12 repelling beads joined by 14 springs

Classical beads a to l move in three dimensions. Each of the springs ab, ak, bc, bd, bi, de, dg, dl, ef, eh, ei, fg, ij, ik has the energy r²/2, and each of the 66 pairs of beads adds 1/r, r being their distance. Springs can cross. Enclose the lowest energy E₀.

Bounds are rounded outwards (lower ones down, upper ones up), the best c down, and energies in other dimensions up. Gaps come from the printed bounds.

For any w > 0, 1/r ≥ m(w) − wr²/2 with m = (3/2)w^(1/3), and equality at w = 1/r³. Giving each pair a weight w leaves Σ m(w) plus a quadratic form in the positions, with the matrix Ω = L − L(w), where L is the springs' graph Laplacian and L(w) that of the weights. So Ω ⪰ 0 proves E₀ ≥ Σ m(w).

Equal weights. The degrees are 2, 4, 1, 4, 4, 2, 2, 1, 4, 1, 2, 1, and det(λ − L) = λ(λ − 1)²(λ − 3)(λ² − 5λ + 2)(λ³ − 8λ² + 17λ − 8)(λ³ − 10λ² + 25λ − 14). Its lowest nonzero root, 0.4384, must cover the eigenvalue 12w of L(w), so w = 0.03653 (rounded down) and E₀ ≥ 32.84.

Paths. There are 14, 22, 22, 8 pairs at graph distances D = 1, 2, 3, 4. Try w = c/D³. By Cauchy–Schwarz a pair's r² is at most D times the sum of r² along a shortest path, so it loads each spring there by c/D², shared equally among such paths. The loads, divided by c, are
bd ei: 1 + 5/4 + 8/9 + 4/16 = 3.3889
bi de: 1 + 4/4 + (16/3)/9 + (17/6)/16 = 2.7697
bc dl eh ij: 1 + 3/4 + 5/9 + 2/16 = 2.4306
ab dg ef ik: 1 + 3/4 + 4/9 + 2/16 = 2.3194
ak fg: 1 + 1/4 + (5/3)/9 + (7/6)/16 = 1.5081
Loads up to 1 keep Ω ⪰ 0, so c ≈ 0.2951. The unrounded c gives m ≈ 0.9986, 0.4993, 0.3329, 0.2497 and E₀ ≥ 34.28. Testing Ω directly allows c = 0.4295, for 38.85.

Free weights. E is convex in the Gram matrix of the beads, so its minimum in 11 dimensions is easy to find, and its unrounded distances give the best w, here rounded down.
pairs | D | r | w | m
ab dg ef ik | 1 | 1.362 | 0.395 | 1.1006
ak fg | 1 | 1.108 | 0.734 | 1.3531
bc dl eh ij | 1 | 1.383 | 0.378 | 1.0846
bd ei | 1 | 1.704 | 0.202 | 0.8801
bi de | 1 | 1.515 | 0.287 | 0.9894
ac fh gl jk | 2 | 1.936 | 0.137 | 0.7733
ad bg ek fi | 2 | 2.947 | 0.039 | 0.5087
ai bk df eg | 2 | 1.880 | 0.15 | 0.7970
be di | 2 | 2.280 | 0.0843 | 0.6577
bj ci dh el | 2 | 2.769 | 0.0471 | 0.5417
bl cd ej hi | 2 | 2.584 | 0.0579 | 0.5803
ae bf dk gi | 3 | 3.220 | 0.0299 | 0.4656
ag fk | 3 | 4.241 | 0.0131 | 0.3536
aj ck fl gh | 3 | 2.821 | 0.0445 | 0.5316
al cg fj hk | 3 | 3.665 | 0.0203 | 0.4092
bh ce dj il | 3 | 3.526 | 0.0228 | 0.4253
cj hl | 3 | 3.799 | 0.0182 | 0.3946
cl hj | 3 | 3.006 | 0.0368 | 0.4989
af gk | 4 | 4.384 | 0.0118 | 0.3415
ah cf gj kl | 4 | 4.200 | 0.0134 | 0.3563
ch jl | 4 | 4.845 | 0.00879 | 0.3096
Ω has the diagonal 0.412, 2.307, 0.215, 2.307, 2.307, 0.412, 0.412, 0.215, 2.307, 0.215, 0.412, 0.215, and exact elimination finds only the positive pivots 0.412, 1.42, 0.04, 1.23, 2.07, 0.200, 0.01, 0.003, 0.177, 0.002, 0.0009. So E₀ ≥ 41.853. Weights of 14 digits (0.02 s) give 41.881075, and with the best of 150 descents in 3D,
41.881075 ≤ E₀ ≤ 41.881079.

Relative to the upper bound, the gap is 22% with equal weights, 18% with paths, 7.2% with the best c and under 0.0001% with free weights. The relaxed optimum spans 4 dimensions (numerically), with Σx² = 27.0, 18.0, 2.88, 0.0439 along its principal axes. The best energies found in 1D (57.4325) and in 2D (41.9582) obey the same bound.